The fourth gap of the optical superlattice 8 cos 2x + 10 cos 4x + 5 cos 6x

An atom on the infinite line has H = −d²/dx² + V with V = 8 cos 2x + 10 cos 4x + 5 cos 6x, of period π, in recoil units. Bound the gap between bands 4 and 5.

Bounds are rounded outwards (lower ones down, upper ones up). Percentages, and bounds on the gap for this V, come from the printed numbers.

V is even, so by Floquet theory gap n lies between the levels aₙ and bₙ that grow out of cos nx and sin nx. Here they are a₄ and b₄, of period π. Subdividing the period proves V ≥ v = −10.6, against −23 from the amplitudes alone.

a₄ is the third level among 1, cos 2x, cos 4x, …, where
V × 1 = 8 cos 2x + 10 cos 4x + 5 cos 6x
V cos 2x = 4 + 5 cos 2x + 6.5 cos 4x + 5 cos 6x + 2.5 cos 8x
V cos 4x = 5 + 6.5 cos 2x + 4 cos 6x + 5 cos 8x + 2.5 cos 10x
V cos 6x = 2.5 + 5 cos 2x + 4 cos 4x + 4 cos 8x + 5 cos 10x + 2.5 cos 12x
Twice the mean of f(H − E)g, for f and g up to cos 6x, is the matrix

  [−2E, 8, 10, 5]
  [8, 9 − E, 6.5, 5]
  [10, 6.5, 16 − E, 4]
  [5, 5, 4, 36 − E]

At E = 20.35 its pivots in Gaussian elimination (exact in sign) are −40.7, −9.78, 5.44 and −0.00199. As three are negative, min–max gives a₄ < 20.35. On the omitted waves H − E ≥ q² + v − E, where q ≥ 8 is the wave number. So the Schur complement is at least the matrix minus Σ uuᵀ/(q² + v − E), with u each wave's column of couplings. For the lower bound take E = 20.01:

omitted | u | denominator
cos 8x | (0, 2.5, 5, 4) | 64 − 10.6 − 20.01 = 33.39
cos 10x | (0, 0, 2.5, 5) | 100 − 10.6 − 20.01 = 69.39
cos 12x | (0, 0, 0, 2.5) | 144 − 10.6 − 20.01 = 113.39

The entries that change are
(2, 2): −11.01 − 6.25/33.39 ≈ −11.19718
(2, 3): 6.5 − 12.5/33.39 ≈ 6.12564
(2, 4): 5 − 10/33.39 ≈ 4.70051
(3, 3): −4.01 − 25/33.39 − 6.25/69.39 ≈ −4.84880
(3, 4): 4 − 20/33.39 − 12.5/69.39 ≈ 3.22088
(4, 4): 15.99 − 16/33.39 − 25/69.39 − 6.25/113.39 ≈ 15.09541

The pivots become −40.0, −9.60, 4.53 and 0.0210. As only two are negative, a₄ ≥ 20.01.

b₄ is the second level among sin 2x, sin 4x, sin 6x, …, where
V sin 2x = −5 sin 2x + 1.5 sin 4x + 5 sin 6x + 2.5 sin 8x
V sin 4x = 1.5 sin 2x + 4 sin 6x + 5 sin 8x + 2.5 sin 10x
V sin 6x = 5 sin 2x + 4 sin 4x + 4 sin 8x + 5 sin 10x + 2.5 sin 12x
V sin 8x = 2.5 sin 2x + 5 sin 4x + 4 sin 6x + 4 sin 10x + 5 sin 12x + 2.5 sin 14x
Up to sin 8x the matrix is

  [−1 − E, 1.5, 5, 2.5]
  [1.5, 16 − E, 4, 5]
  [5, 4, 36 − E, 4]
  [2.5, 5, 4, 64 − E]

At E = 14.89 its pivots are −15.9, 1.25, 6.70 and −1.31. As two are negative, b₄ < 14.89. For the lower bound take E = 14.85:

omitted | u | denominator
sin 10x | (0, 2.5, 5, 4) | 100 − 10.6 − 14.85 = 74.55
sin 12x | (0, 0, 2.5, 5) | 144 − 10.6 − 14.85 = 118.55
sin 14x | (0, 0, 0, 2.5) | 196 − 10.6 − 14.85 = 170.55

The entries that change are
(2, 2): 1.15 − 6.25/74.55 ≈ 1.066164
(2, 3): 4 − 12.5/74.55 ≈ 3.832327
(2, 4): 5 − 10/74.55 ≈ 4.865862
(3, 3): 21.15 − 25/74.55 − 6.25/118.55 ≈ 20.761934
(3, 4): 4 − 20/74.55 − 12.5/118.55 ≈ 3.626283
(4, 4): 49.15 − 16/74.55 − 25/118.55 − 6.25/170.55 ≈ 48.687851

The pivots become −15.9, 1.21, 7.00 and 0.429. As only one is negative, b₄ ≥ 14.85.

So 5.12 ≤ a₄ − b₄ ≤ 5.5. With other numbers of waves in each sector:

waves | b₄ | a₄ | uncertainty/gap | time
3 | [14.74, 15.25] | [17.0, 23.4] | 132% | 2 ms
4 | [14.853, 14.881] | [20.01, 20.35] | 7.0% | 2 ms
5 | [14.8547, 14.8624] | [20.084, 20.102] | 0.49% | 2 ms
6 | [14.85539, 14.85580] | [20.085, 20.101] | 0.31% | 2 ms
7 | [14.8554140, 14.8554163] | [20.08686, 20.08700] | 0.0027% | 2 ms
8 | [14.8554140, 14.8554162] | [20.086868, 20.086890] | 0.00046% | 2 ms

The gap therefore lies in [5.2314518, 5.2314760]. Against a₄ ≈ 20.0869, the upper bound from four waves, 20.3497, is 0.2628 too high and the lower one, 20.0128, is 0.0741 too low. Using the smallest denominator throughout would leave it 0.0921 too low. Aronszajn's projection of V − v on the same waves leaves it 0.0318 too low.

Perturbatively, a₄ − b₄ is about twice the amplitude for scattering from wave number −4 to 4. Keeping only forward steps:
−4 → −2 → 0 → 2 → 4: 4×4×4×4/(12×16×12) ≈ 0.1111
−4 → −2 → 0 → 4: 4×4×5/(12×16) ≈ 0.4167
−4 → −2 → 2 → 4: 4×5×4/(12×12) ≈ 0.5556
−4 → −2 → 4: 4×2.5/12 ≈ 0.8333
−4 → 0 → 2 → 4: 5×4×4/(16×12) ≈ 0.4167
−4 → 0 → 4: 5×5/16 ≈ 1.563
−4 → 2 → 4: 2.5×4/12 ≈ 0.8333
Twice their sum is about 9.46, which is 1.81 times the true value.

Changing one amplitude:

amplitude of cos 6x | a₄ − b₄
−5 | [2.46, 2.47]
0 | [4.13, 4.14]
2.5 | [4.76, 4.77]
5 | [5.23, 5.24]
10 | [5.72, 5.73]
15 | [5.75, 5.76]